Sum-rule bounds on the polarizability of F₂BNH₂

F₂BNH₂ has the twofold axis z pointing from B to N, and its two ends twisted by τ from the planar (yz) form. It has F–B = 1.33 Å, B–N = 1.40 Å, N–H = 1.01 Å, ∠FBN = 121°, ∠HNB = 122° and τ = 0°. Ĥ is the Coulomb Hamiltonian of 8 electrons (24 more are frozen) in 8 orbitals: 1a₂² 5b₂² 8a₁² 2b₁² of Hartree–Fock (RHF) in aug-cc-pVDZ, and the 4 virtual combinations spanning their coupled response to an electric field along y. Its rounded integrals define a finite-basis problem, not the continuum one. Energies are in Eh, with totals counted from E(RHF) = −279.389 Eh. The Fock levels are 1a₂ −0.651 (100% on F), 5b₂ −0.635 (89% on F), 8a₁ −0.624 (53% on F), 2b₁ −0.452 (87% on N), v₁ 0.363, v₂ 0.379, v₃ 0.403 and v₄ 0.509. Percentages are uncertified weights of orbitals on sets of like atoms and, below, of vectors in excitations i → a of the RHF determinant (only the largest are listed).

ψ is the lowest of 468 ¹A₁ states (in C₂v). An excited state n, at ω above it, has strength s = |⟨n|Y|ψ⟩|², where Y sums the electrons' coordinates. Bound α_yy = 2Σs/ω in atomic units, from the sums m_k = Σsωᵏ, which are expectation values in ψ, and a sharp floor under ω. Bounds are rounded outwards. Widths are taken from the printed bounds; other table entries, intermediate steps and diagnostics use unrounded values.

Y takes ψ into 432 excited ¹B₂ states, as 28% 5b₂ → v₄, 25% 8a₁ → v₂ and 24% 2b₁ → v₃. The lowest (97% 2b₁ → v₃) has ω ≥ Δ = 0.581. Both ψ and Δ come from an untimed diagonalization, and are then verified. The sums are m₀ = 4.56237, m₁ = 3.54985, m₂ = 2.81711 and m₃ = 2.28289. Putting every ω at Δ gives Unsöld's α_yy ≤ 2m₀/Δ = 9.1247/0.581 ≈ 15.8. The mean is a₁ = m₁/m₀ = 0.77807, so by convexity α_yy ≥ 9.1247/0.77807 ≈ 11.72. With the variance b₁² = m₂/m₀ − a₁² ≈ 0.01207, the worst case is a 2×2 matrix with elements a₁, b₁ and a* that has one level at Δ. That needs a* = 0.581 + 0.01207/(0.77807 − 0.581) ≈ 0.6422, so α_yy ≤ 9.1247/(0.77807 − 0.01207/0.6422) ≈ 12.02. From m₃ the true element is a₂ ≈ 0.8740, and 9.1247/(0.77807 − 0.01207/0.8740) ≈ 11.939 is a lower bound again. In general the sums through m_2k fix k Lanczos steps, and α_yy = 2m₀/(a₁ − b₁²/(a₂ − b₂²/…)). As the derivatives of 1/ω alternate in sign, this is too low when cut off after a_k (Gauss), and too high when closed by the a* that puts a pole at Δ (Radau):
k | a_k | b_k | a* | α_yy ≥ | ≤ | width/middle
1 | 0.7781 | 0.1099 | 0.6422 | 11.72 | 12.02 | 2.5%
2 | 0.8740 | 0.3909 | 1.240 | 11.939 | 11.975 | 0.30%
3 | 1.557 | 0.3954 | 1.075 | 11.9666 | 11.9699 | 0.028%

The 3 steps take 1 ms. At k = 2, Gauss puts the rounded strengths 3.194 at 0.706 and 1.369 at 0.946, and Radau 0.853 at 0.581, 3.678 at 0.818 and 0.032 at 1.494. The uncertified spectrum's main lines are 0.658 at 0.581 (97% 2b₁ → v₃), 1.72 at 0.737 (66% 8a₁ → v₂) and 2.16 at 0.865 (94% 5b₂ → v₄). Radau's pole at Δ gives 25% of its bound, and the real level 19% of α_yy. The upper side has 16% of the unrounded slack. The oscillator strengths sum to 2m₁ = 7.10, against 8 active electrons.

For comparison, coupled Hartree–Fock with all electrons and all of aug-cc-pVDZ gives α_yy = 21.7 (uncertified). At a frequency ν < 0.581, 2/ω becomes 1/(ω − ν) + 1/(ω + ν). At k = 3, the ν² coefficient of α_yy lies in [21.93, 22.06], and α_yy(ν) in:
ν | k = 1 | k = 2 | k = 3
0.17 | [12.31, 12.73] | [12.592, 12.657] | [12.6397, 12.6475]
0.35 | [14.7, 15.9] | [15.34, 15.67] | [15.554, 15.621]
0.52 | [21.1, 32.2] | [23.9, 30.0] | [26.3, 29.2]

Changing B–N from 1.40 Å, with new orbitals:
B–N | Δ | m₀ | a₁ | b₁ | α_yy at k = 1 | at k = 3
1.20 Å | 0.647 | 4.241 | 0.7997 | 0.0932 | [10.60, 10.78] | [10.7340, 10.7358]
1.60 Å | 0.538 | 4.824 | 0.7450 | 0.109 | [12.94, 13.31] | [13.2417, 13.2464]

So α_yy rises at each step from 1.20 Å to 1.60 Å.